Forces and potentials from energy bounds for ¹A₁ and ³A₁ in LiH₆⁷⁺ (centred octahedron, R = 1 bohr)

Two electrons move in the continuum around fixed nuclei: Li and H(2) are the poles of a regular octahedron and H(3), H(4), H(5) and H(6) go round its equator, all at a distance R from H(1) at its centre, where R = 1. In atomic units Ĥ = h₁ + h₂ + 1/r₁₂, with h = −∇²/2 − 1/r_H(1) − 3/r_Li − 1/r_H(2) − 1/r_H(3) − 1/r_H(4) − 1/r_H(5) − 1/r_H(6). Energies omit the nuclear repulsion, 5·1/1 + 3/1 + 8·1/1.4142 + 4·3/1.4142 + 2·1/2 + 3/2 ≈ 24.642. The point group is C4v, with H(1) at (0, 0, −0.22), Li at (0, 0, 0.78), H(2) at (0, 0, −1.22) and H(3) at (1.00, 0, −0.22) and the others placed by symmetry. In each of the sectors ¹A₁ (totally symmetric) and ³A₁, the levels are E₀ ≤ E₁ ≤ …, with each multiplet counted once. What does an enclosure of E₀ prove about the exact state?

Bounds are rounded outwards (lower ones and ρ down, upper ones up), and the factor 2λ + 2c − s is rounded up. Relative widths come from the printed numbers.

Certified lower bounds on the levels of h include −9.063 (1a₁), −6.879 (2a₁), −4.536 (3a₁) and −4.319 (4a₁). Their sums bound the levels of Ĥ, as the repulsion is positive. Bazley's projection, 1/r₁₂ ≥ (Q r₁₂ Q)⁻¹ with Q spanned by the pairs of 21 orbitals, restores part of it:

sector | some low configurations without repulsion | Bazley's E₀ ≥ | Bazley's E₁ ≥
¹A₁ | (1a₁)² −18.126, 1a₁ 2a₁ −15.942, (2a₁)² −13.758 | −16.695 | −14.788
³A₁ | 1a₁ 2a₁ −15.942, 1a₁ 3a₁ −13.599, 1a₁ 4a₁ −13.382 | −15.150 | −12.945

A normalized ψ of K correlated Gaussians has λ = ⟨Ĥ⟩ and r = (Ĥ − λ)ψ. Even with half its kinetic energy, h is certified to stay above −15.4. So with T the electrons' kinetic energy and any s > 0, Ĥ + c ≥ (T + s)/2 for c = 30.8 + s/2. Given ρ ≤ E₁ and μ ≥ ⟨r|(Ĥ + c)⁻¹|r⟩, the weighted Temple inequality bounds λ − E₀ by ε = μ(ρ + c)/(ρ − λ). Where Bazley's bound on E₀ is closer, ε is the distance to that. The part χ of ψ orthogonal to the exact state lies above ρ and has ⟨χ|Ĥ − E₀|χ⟩ ≤ ε, so ‖χ‖² ≤ b = ε/(ρ − λ) and ⟨χ|T|χ⟩ ≤ τ = 2ε + (2λ + 2c − s)b. By hydrogen's inequality ⟨χ|1/r|χ⟩ ≤ ‖χ‖‖∇χ‖, its 1/r₁₂ is at most √(bτ), and its Σ1/r over both electrons twice that. For an operator A ≥ 0, √⟨A⟩ obeys the triangle inequality, so the exact mean lies between the two values (√⟨ψ|A|ψ⟩ ± √⟨χ|A|χ⟩)², once the larger is divided by 1 − b. Each step is rounded outwards, with μ covering the rounding of λ, and each ± has one more unit in its last digit for the rounding of the root before it.

¹A₁ has ρ = −14.788, s = 5 and c = 33.3. Some smaller bases give:

K | λ | μ | ε | b | τ | √(T in ψ) ± √τ | exact T
16 | −16.591 | 0.0184 | 0.104 | 0.0577 | 1.85 | 2.54 ± 1.38 | [1, 17]
32 | −16.5983 | 0.00351 | 0.0359 | 0.0199 | 0.638 | 2.539 ± 0.800 | [3.0, 11.4]
64 | −16.59952 | 0.000388 | 0.00397 | 0.00220 | 0.0705 | 2.539 ± 0.267 | [5.1, 7.9]

At K = 128 (80 s), λ = −16.599657 and μ = 4.37×10⁻⁵. Rounding up, ε = 0.000447, b = 0.000447/1.811657 = 0.000247, τ = 2·0.000447 + 28.41·0.000247 = 0.00792 and √(bτ) = 0.00140.

A | mean in ψ | its root ± √(bound in χ) | exact mean | relative width
T | 6.44514 | 2.5387 ± 0.0891 | [6.00, 6.91] | 14%
1/r₁₂ | 1.36310 | 1.1675 ± 0.0376 | [1.27, 1.46] | 14%
Σ1/r_H(1) | 2.61312 | 1.6165 ± 0.0531 | [2.44, 2.79] | 13%
Σ1/r_Li | 4.68820 | 2.1652 ± 0.0531 | [4.46, 4.93] | 10%
Σ1/r_H(2) | 1.23261 | 1.1102 ± 0.0531 | [1.11, 1.36] | 20%
Σ1/r_H(3) | 1.62439 | 1.2745 ± 0.0531 | [1.49, 1.77] | 17%

³A₁ has ρ = −12.945, s = 10 and c = 35.8. Some smaller bases give:

K | λ | μ | ε | b | τ | √(T in ψ) ± √τ | exact T
16 | −15.127 | 0.0195 | 0.023 | 0.0106 | 0.379 | 2.640 ± 0.617 | [4.0, 10.8]
32 | −15.1363 | 0.00351 | 0.0137 | 0.00626 | 0.224 | 2.641 ± 0.475 | [4.6, 9.8]
64 | −15.13769 | 0.000459 | 0.00479 | 0.00219 | 0.0782 | 2.641 ± 0.281 | [5.5, 8.6]

At K = 128 (82 s), λ = −15.137864 and μ = 5.63×10⁻⁵. Rounding up, ε = 0.000587, b = 0.000587/2.192864 = 0.000268, τ = 2·0.000587 + 31.33·0.000268 = 0.00958 and √(bτ) = 0.00161.

A | mean in ψ | its root ± √(bound in χ) | exact mean | relative width
T | 6.97593 | 2.6412 ± 0.0980 | [6.4, 7.6] | 17%
1/r₁₂ | 0.78134 | 0.8839 ± 0.0403 | [0.71, 0.86] | 19%
Σ1/r_H(1) | 2.72432 | 1.6506 ± 0.0569 | [2.53, 2.92] | 14%
Σ1/r_Li | 3.94069 | 1.9851 ± 0.0569 | [3.71, 4.18] | 12%
Σ1/r_H(2) | 1.59952 | 1.2647 ± 0.0569 | [1.45, 1.75] | 19%
Σ1/r_H(3) | 1.68730 | 1.2990 ± 0.0569 | [1.54, 1.84] | 18%

The total energy E is E₀ ∈ [λ − ε, λ] plus the centres' own [24.6421, 24.6422]. The virial theorem gives the force on a uniform stretch, −R dE/dR = E + ⟨T⟩:

state | E | E + ⟨T⟩ | dE/dR | the frame tends to
¹A₁ | [8.0419, 8.0426] | [14.0419, 14.9526] | [−14.96, −14.04] | expand
³A₁ | [9.5036, 9.5044] | [15.9036, 17.1044] | [−17.2, −15.9] | expand

The exact means are ordered (with overlapping ones in braces) as follows.
T: {¹A₁, ³A₁}
1/r₁₂: ³A₁ < ¹A₁
Σ1/r_H(1): {¹A₁, ³A₁}
Σ1/r_Li: ³A₁ < ¹A₁
Σ1/r_H(2): ¹A₁ < ³A₁
Σ1/r_H(3): {¹A₁, ³A₁}